Partition function of an Ising spin glass on a 3×3 patch of the triangular lattice

Spins σ = ±1 on sites a to i have H = −ΣJσσ′ over 16 bonds.
J = 1: bc, be, bf, de, dh, ef, eh, ei, fi, hi
J = −1: ab, ad, ae, cf, dg, gh
Bound ln Z at kT = 2.

Bounds are rounded outwards (lower ones down, upper ones up), and the gaps between them come from the printed numbers.

As a trial state, keep only the tree ae, be, cf, de, dh, ef, ei, gh. Correlations multiply along it, with t = tanh(1/2) = 0.4621, so the other bonds' J⟨σσ⟩ are: ab via e, t²; ad via e, t²; bc via ef, −t³; bf via e, t²; dg via h, t²; eh via d, t²; fi via e, t²; hi via de, t³. Gibbs–Bogoliubov adds (6t²)/T to 9 ln 2 + 8 ln cosh(1/2), so ln Z ≥ 7.839. Retuning the tree's correlations gives 8.781, with de moving most, to 0.95.

If a random tree contains each bond with probability ρ, then H is the mean of tree models with couplings J/ρ, and convexity bounds ln Z from above. With the two trees
ab, ad, bc, bf, de, ei, gh, hi
ae, be, cf, dg, dh, ef, eh, fi
equally likely, ln Z ≤ 9 ln 2 + 8 ln cosh(1) ≤ 9.709. Over all 2,080 spanning trees, ρ is the effective resistance: about 0.42 on be, de, ef, eh; 28/65 on bf, dh; 23/52 on ae, ei; about 0.54 on ab, ad, fi, hi; 79/130 on bc, cf, dg, gh. The unrounded values give 9.747.

Any n sites can hold Σρ ≤ n − 1, and within that limit the best ρ evens out |J|/ρ. The densest part is the whole graph, with Σ|J| = 16 for eight tree bonds. So ln Z ≤ 9 ln 2 + 8 ln cosh(1) ≤ 9.709, whatever the signs.

Splitting Z by the relative signs of some spins merges them into one, which feels the sum of their fields. Each line bounds one branch's ln Z with its own best ρ, after any constant ΣJσσ′/T among the merged spins.
b = f: field −a + 2e + i; 1/2 + 8 ln 2 + 5 ln cosh(11/10) + ln cosh(1) ≤ 9.039
b = −f: field −a + 2c − i; −1/2 + 8 ln 2 + ln cosh(1) + 6 ln cosh(11/12) ≤ 7.710
b = f = e: field −2a + d + h + 2i; 3/2 + 7 ln 2 + 4 ln cosh(9/8) + ln cosh(1) ≤ 8.9141
b = f = −e: field −d − h; −1/2 + 7 ln 2 + 3 ln cosh(5/6) + 2 ln cosh(1/2) ≤ 5.5319
b = −f = e: field −2a + 2c + d + h; −1/2 + 7 ln 2 + 5 ln cosh(1) + ln cosh(1/2) ≤ 6.6411
b = −f = −e: field 2c − d − h − 2i; −1/2 + 7 ln 2 + 5 ln cosh(1) + ln cosh(1/2) ≤ 6.6411
b = f = e = d: field −3a − g + 2h + 2i; 2 + 6 ln 2 + ln cosh(3/2) + 2 ln cosh(5/4) + ln cosh(1) ≤ 8.720
b = f = e = −d: field −a + g + 2i; 1 + 6 ln 2 + ln cosh(1) + 2 ln cosh(3/4) + ln cosh(1/2) ≤ 6.230
b = f = −e = d: field −a − g; −1 + 6 ln 2 + 4 ln cosh(1/2) ≤ 3.640
b = f = −e = −d: field a + g − 2h; 6 ln 2 + 2 ln cosh(1) + 2 ln cosh(1/2) ≤ 5.267
b = −f = e = d: field −3a + 2c − g + 2h; 6 ln 2 + ln cosh(3/2) + 3 ln cosh(1) + ln cosh(1/2) ≤ 6.436
b = −f = e = −d: field −a + 2c + g; −1 + 6 ln 2 + ln cosh(1) + 4 ln cosh(1/2) ≤ 4.074
b = −f = −e = d: field −a + 2c − g − 2i; −1 + 6 ln 2 + 2 ln cosh(1) + 2 ln cosh(3/4) + ln cosh(1/2) ≤ 4.664
b = −f = −e = −d: field a + 2c + g − 2h − 2i; 6 ln 2 + 2 ln cosh(5/4) + 2 ln cosh(1) + ln cosh(1/2) ≤ 6.419
The table sums Z over these branches and those of further splits, giving each its own retuned tree for the lower bound. The spins are picked greedily for the upper bound, in an untimed search. Gaps are relative to ln Z − 9 ln 2, which by enumeration is 2.705.
spins merged | ln Z ≥ | ln Z ≤ | gap | time
bf | 8.839 | 9.274 | 16% | 0.07 s
bfe | 8.887 | 9.130 | 9.0% | 0.1 s
bfed | 8.921 | 9.020 | 3.7% | 0.1 s
bfedh | 8.943 | 8.944 | 0.037% | 0.02 s

Of eight rings of 3 bonds, bcf is frustrated; of eight rings of 4 bonds, bcfe is frustrated. Enumeration gives the levels −14 (×4), −10 (×8), −8 (×12), −6 (×32), … and ln Z = 8.943. Bethe's choice ρ = 1 gives 8.160, which the bounds already show to be too low. At other temperatures, without branching, ln Z is bounded as follows.
T | tree ≥ | exact | reweighted ≤
8 | 6.31 | 6.38 | 6.49
4 | 6.65 | 6.85 | 7.20
1 | 15.41 | 15.43 | 16.84
1/2 | 29.38 | 29.39 | 32.70